Order of two Bloch levels at k = (0, 1, 0) in a face-centred orthorhombic lattice with space group Fddd

A particle in the infinite continuum has H = −∇² + V, with

V = 0.6 C₁ − 0.3 C₂
C₁ = sin(x + y) sin z + cos(x − y) cos z
C₂ = cos(x + 3y) cos z + sin(x − 3y) sin z

The coordinates are the phases bᵢ·r of the conventional cell's reciprocal basis, so ∇² = ∂x² + 1.5∂y² + 2∂z², with energies in units of ħ²b₁²/2m. Reciprocal vectors G = (h, j, l) have integer entries that are all even or all odd, and |G|² = h² + 1.5j² + 2l².

At Bloch vector k = (0, 1, 0), sector A is even under (x, y, z) → (−x, −y, −z), and odd under (x + π/2, −y, z + π/2). Sector B is odd under (−x, −y, −z) and (x + π/2, −y, z + π/2). Bound their lowest levels, E_A and E_B, and Δ = E_B − E_A.

Bounds and percentage ranges are rounded outwards (lower limits down, upper ones up), and each term in a sum's upper bound is rounded up. Percentages and bounds on Δ come from the printed numbers.

Term by term V ≥ −(0.6×2 + 0.3×2) = −1.8, and subdividing the cell proves V ≥ v = −1.28.

Sector A has symmetrized waves of kinetic energy 3, 5.5, 9, …, of which seven are needed.

function | kinetic energy t | mean square
f₁ = cos(x + z) | 3 | 1/2
f₂ = cos 2x cos y | 5.5 | 1/4
f₃ = cos y cos 2z | 9.5 | 1/4
f₄ = sin(2x + 2z) sin y | 13.5 | 1/4
f₅ = cos 2x cos 3y | 17.5 | 1/4
f₆ = cos 3y cos 2z | 21.5 | 1/4
f₇ = sin(2x + 2z) sin 3y | 25.5 | 1/4

C₁f₁ = (1/2) f₂ + (1/2) f₃ + (1/2) f₄
C₂f₁ = (1/2) f₅ + (1/2) f₆ − (1/2) f₇
Vf₁ = 0.3 f₂ + 0.3 f₃ + 0.3 f₄ − 0.15 f₅ − 0.15 f₆ + 0.15 f₇

So f₁ has energy θ = 3, and squared couplings (after normalization) w₂ = 0.3²/2 = 0.045, w₃ = 0.3²/2 = 0.045, w₄ = 0.3²/2 = 0.045, w₅ = 0.15²/2 = 0.01125, w₆ = 0.15²/2 = 0.01125 and w₇ = 0.15²/2 = 0.01125. Orthogonal to f₁, H ≥ t + v ≥ 5.5 − 1.28 = 4.22. By the Schur complement, any E below 4.22 with Σ w/(t + v − E) ≤ θ − E is a lower bound. At E = 2.948 the sum is 0.045/1.272 + 0.045/5.272 + 0.045/9.272 + 0.01125/13.272 + 0.01125/17.272 + 0.01125/21.272 ≤ 0.0354 + 0.0086 + 0.0049 + 0.0009 + 0.0007 + 0.0006 = 0.0511, and θ − E = 0.052, so E_A ≥ 2.948. Temple's inequality, with variance Σw = 0.16875 and the second level at least 4.22, gives 3 − 0.16875/1.22 ≥ 2.861. V averages 0 in f₂, so f₁ + u f₂ has energy (3 + 0.3 u + 2.75 u²)/(1 + 0.5 u²), and u = −0.12 gives E_A ≤ 2.983.

Sector B starts at t = 1.5, 3, 5.5, …, of which six are needed.

function | t | mean square
g₁ = sin y | 1.5 | 1/2
g₂ = sin(x + z) | 3 | 1/2
g₃ = sin(x + z) cos 2y | 9 | 1/4
g₄ = cos(x − z) sin 2y | 9 | 1/4
g₅ = sin(x + z) cos 4y | 27 | 1/4
g₆ = cos(x − z) sin 4y | 27 | 1/4

C₁g₁ = (1/2) g₂ − (1/2) g₃ + (1/2) g₄
C₂g₁ = −(1/2) g₃ − (1/2) g₄ + (1/2) g₅ + (1/2) g₆
Vg₁ = 0.3 g₂ − 0.15 g₃ + 0.45 g₄ − 0.15 g₅ − 0.15 g₆

Here θ = 1.5, and w₂ = 0.3² = 0.09, w₃ = 0.15²/2 = 0.01125, w₄ = 0.45²/2 = 0.10125, w₅ = 0.15²/2 = 0.01125 and w₆ = 0.15²/2 = 0.01125. E must stay below 3 − 1.28 = 1.72. At E = 1.27 the sum is 0.09/0.45 + 0.1125/6.45 + 0.0225/24.45 ≤ 0.200 + 0.018 + 0.001 = 0.219, and θ − E = 0.23, so E_B ≥ 1.27. Temple's inequality, with variance Σw = 0.225, gives 1.5 − 0.225/0.22 ≥ 0.47. V averages 0 in g₂, so g₁ + u g₂ has energy (1.5 + 0.6 u + 3 u²)/(1 + u²), and u = −0.19 gives E_B ≤ 1.45.

So far −1.713 ≤ Δ ≤ −1.498, which already puts B lower. Now let P project on a sector's n functions of least kinetic energy, listed above or not. Ritz's upper bound ignores the rest. Schur's lower bound keeps the couplings to them, but lowers V to −1.28 among them. Aronszajn's lowers W = V + 1.28 ≥ 0 to WP(PWP)⁻¹PW, and also bounds the second level, which Temple's inequality needs.

sector | n | Ritz (upper) | Schur | Aronszajn | Temple | (upper − best lower)/splitting | time
A | 1 | 3.000 | 2.949 | 2.951 | 2.868 | 3.2% | 4 ms
A | 4 | 2.983 | 2.966 | 2.966 | 2.932 | 1.1% | 4 ms
A | 10 | 2.9710 | 2.9688 | 2.9688 | 2.9574 | 0.14% | 4 ms
A | 24 | 2.9690360 | 2.9690330 | 2.9690330 | 2.9689984 | 0.00019% | 5 ms
B | 1 | 1.50 | 1.27 | 1.30 | 1.01 | 13% | 4 ms
B | 3 | 1.442 | 1.422 | 1.423 | 1.355 | 1.2% | 4 ms
B | 7 | 1.4271 | 1.4257 | 1.4257 | 1.4103 | 0.091% | 4 ms
B | 16 | 1.42670 | 1.42577 | 1.42577 | 1.41271 | 0.060% | 5 ms
B | 40 | 1.42581919 | 1.42581855 | 1.42581856 | 1.42580141 | 4.1×10⁻⁵% | 8 ms

Hence −1.54321744 ≤ Δ ≤ −1.54321381, and B is lower. Among all the levels at this k (uncertified), E_A is shared by bands 3 and 4 and E_B is shared by bands 1 and 2.

First-order perturbation theory gives Δ = −1.5. Second order gives 3 − 0.045/2.5 − 0.045/6.5 − 0.045/10.5 − 0.01125/14.5 − 0.01125/18.5 − 0.01125/22.5 ≈ 2.968907 for A, which is provably too low, by 0.0081% to 0.0084% of |Δ|. For B it gives 1.5 − 0.09/1.5 − 0.1125/7.5 − 0.0225/25.5 ≈ 1.424118, which is provably too low, by about 0.11% of |Δ|.

Against E_B ≈ 1.4258186 (from a more precise calculation), at n = 7 the Ritz value, 1.4270333, is 0.0012147 too high and the Schur bound, 1.4257494, is 0.0000692 too low. The omitted part of the state has mean kinetic energy 22 and mean potential −0.2 (uncertified), where the bound assumes −1.28. Giving every omitted function the least of their kinetic energies, 13.5, makes the Schur bound 1.4245610, which multiplies its error by 18. Using the floor −1.8 instead makes the Schur bound 1.4257121, which multiplies its error by 1.5.